Casimir bounds for Fe₈ as a sulfide-bridged doubly bridged double cubane

Sites 1, 2, 7, 8 are Fe³⁺ (s = 5/2); sites 3, 4, 5, 6 are Fe²⁺ (s = 2). H = Σ J Sᵢ·Sⱼ over 14 bonds (model values, cm⁻¹):
J = 200 on 1–2, 1–3, 1–4, 2–3, 2–4, 5–7, 5–8, 6–7, 6–8, 7–8
J = 150 on 3–4, 5–6
J = 50 on 3–6, 4–5
Bound E₀, the lowest of its 810,000 energies, by splitting H into solvable pieces.

Bounds are rounded outwards (lower ones down, upper ones up). Gaps, the slack and its shares come from the printed numbers.

If H is a sum of pieces, E₀ is at least the sum of their lowest eigenvalues. S(A) sums the spins on the sites A, so S(A)² = Σ s(s+1) + 2Σ Sᵢ·Sⱼ. Two such spins of sizes a and b, coupled to c (written a ⊗ b → c), have S(A)·S(B) = [c(c+1) − a(a+1) − b(b+1)]/2. Images are under the 16 symmetries generated by (7 8), (3 4)(5 6), (1 2) and (1 7)(2 8)(3 5)(4 6).

Minimizing each bond, E₀ ≥ −2×200×(5/2)×(5/2 + 1) − 8×200×2×(5/2 + 1) − 2×150×2×(2 + 1) − 2×50×2×(2 + 1) = −17100. That would need S₃·S(1,2,4,6) = −2×7 − 2×6 = −26, below its minimum −20.

A star is a site with some of its neighbours. A linear program shares the couplings among stars:
  100 S₁·S(2,3,4) ≥ −100×(5/2)×(13/2 + 1) = −1875; likewise S₂·S(1,3,4), S₇·S(5,6,8) and S₈·S(5,6,7)
  75 S₃·S(1,2,4) ≥ −75×2×(7 + 1) = −1200; likewise S₄·S(1,2,3), S₅·S(6,7,8) and S₆·S(5,7,8)
  25 S₃·S(1,2,6) ≥ −25×2×(7 + 1) = −400; likewise S₄·S(1,2,5), S₅·S(4,7,8) and S₆·S(3,7,8)
Pairs in several pieces get their full J: 2×100 = 200 on 1–2; 100 + 75 + 25 = 200 on 1–3; 2×75 = 150 on 3–4; 2×25 = 50 on 3–6 (and pairs equivalent by symmetry). So E₀ ≥ −4×1875 − 4×1200 − 4×400 = −13900. No weights do better: ⟨Sᵢ·Sⱼ⟩ = −6.75 on 1–2, 7–8; −6 on 1–3, 1–4, 2–3, 2–4, 5–7, 5–8, 6–7, 6–8; −4 on 3–4, 3–6, 4–5, 5–6 obeys all such inequalities at this energy. But it makes S(1,2,3,4)² = 29.5 + 2×(−6.75 − 4×6 − 4) = −40, below its minimum 0.

Adding triangles and tetrahedra:
  100 S(1,2,3,4)² ≥ 0; likewise S(5,6,7,8)²
  −50 S₃·S₄ ≥ −50×2×2 = −200; likewise S₅·S₆
  50 S₃·S₆ ≥ −50×2×(2 + 1) = −300; likewise S₄·S₅
Pairs in several pieces get their full J: 200 − 50 = 150 on 3–4 (and pairs equivalent by symmetry). Subtract the squares' s(s+1) terms, 400×8.75 + 400×6 = 5900. So E₀ ≥ −2×200 − 2×300 − 5900 = −6900. Bicliques such as S(1,2)·S(3,4) gain nothing.

S(A)², S(B)² and S(A)·S(B) commute, so mixed pieces are solvable too, bonded or not:
  −8 S(1,2)·S(5,6) + 4 S(1,2)² − 12 S(5,6)² is least at 4 ⊗ 4 → 8: −8×16 + 4×20 − 12×20 = −288 [2 images]
  87 S₃·S(1,2,4) + 44 S(1,2,4)² is least at 2 ⊗ 2 → 0: 87×(−6) + 44×6 = −258 [4 images]
  25 S₃·S(1,2,6) + 4 S(1,2,6)² is least at 2 ⊗ 6 → 4: 25×(−14) + 4×42 = −182 [4 images]
Pairs in several pieces get their full J: 2×88 + 3×8 = 200 on 1–2; 88 + 87 + 25 = 200 on 1–3; 8 − 8 = 0 on 1–5; 2×87 − 24 = 150 on 3–4; 2×25 = 50 on 3–6 (and pairs equivalent by symmetry). Subtract the squares' s(s+1) terms, 400×8.75 + 144×6 = 4364. So E₀ ≥ −2×288 − 4×258 − 4×182 − 4364 = −6700.

Any state's mean energy bounds E₀ from above. A collinear state with 3, 4, 7, 8 down frustrates 1–2, 3–4, 5–6, 7–8 and gives −8×1000 − 2×200 + 2×600 + 2×1250 = −4700. In a coupled state Sᵢ acts as gᵢS(A) (projection theorem), with g = 1 at first. Joining A to B adds the energy K times the product S(A)·S(B), where K = Σ J gᵢgⱼ over the bonds between them:
  Align S(3,4) to 4: g = 1/2, inner bonds 150×4 = 600.
  Align S(5,6) to 4: g = 1/2, inner bonds 150×4 = 600.
  S₇ with S₈, 5/2 ⊗ 5/2 → 4: product (20 − 8.75 − 8.75)/2 = 1.25, K = 200, energy 250; g scales by 1/2 and 1/2.
  S₁ with S₂, 5/2 ⊗ 5/2 → 4: product (20 − 8.75 − 8.75)/2 = 1.25, K = 200, energy 250; g scales by 1/2 and 1/2.
  S(1,2) with S(3,4), 4 ⊗ 4 → 0: product (0 − 20 − 20)/2 = −20, K = 4×200×(1/2)×(1/2) = 200, energy −4000.
  S(5,6) with S(7,8), 4 ⊗ 4 → 0: product (0 − 20 − 20)/2 = −20, K = 4×200×(1/2)×(1/2) = 200, energy −4000.
So E₀ ≤ 2×600 + 2×250 − 2×4000 = −6300, with S = 0.

method | certified E₀ | relative gap to −6473.8
14 bonds | ≥ −17100.0 | 164%
+ 60 stars | ≥ −13900.0 | 115%
+ 10 triangles and tetrahedra | ≥ −6900.0 | 6.6%
+ 7 bicliques | ≥ −6900.0 | 6.6%
10 pieces as above | ≥ −6700.0 | 3.5%
SDP, ⟨O†O⟩ ≥ 0 for O linear in the spins (7 moments, <0.1 s) | ≥ −7100.1 | 9.7%
SDP, O quadratic (67 moments, 0.1 s) | ≥ −6499.1 | 0.39%
collinear | ≤ −4700.0 | 27%
coupled | ≤ −6300.0 | 2.7%
matrix-product state (21 multiplets kept, S = 0, 1 s) | ≤ −6473.8 | 0

Uncertified ⟨Sᵢ·Sⱼ⟩, averaged over images, in the matrix-product state (coupled state in brackets): 1.25 (1.25) on 1–2, −4.92 (−5.00) on 1–3, 3.96 (4.00) on 3–4, −2.93 (0.00) on 3–6. The last split's slack, −6473.8 + 6700 = 226.2, divides among its pieces by how far their means in that state (from unrounded correlations) exceed their minima:
piece | mean | minimum | share with images
87 S₃·S(1,2,4) + 44 S(1,2,4)² | −233 | −258 | 44%
−8 S(1,2)·S(5,6) + 4 S(1,2)² − 12 S(5,6)² | −245 | −288 | 38%
25 S₃·S(1,2,6) + 4 S(1,2,6)² | −172.1 | −182 | 18%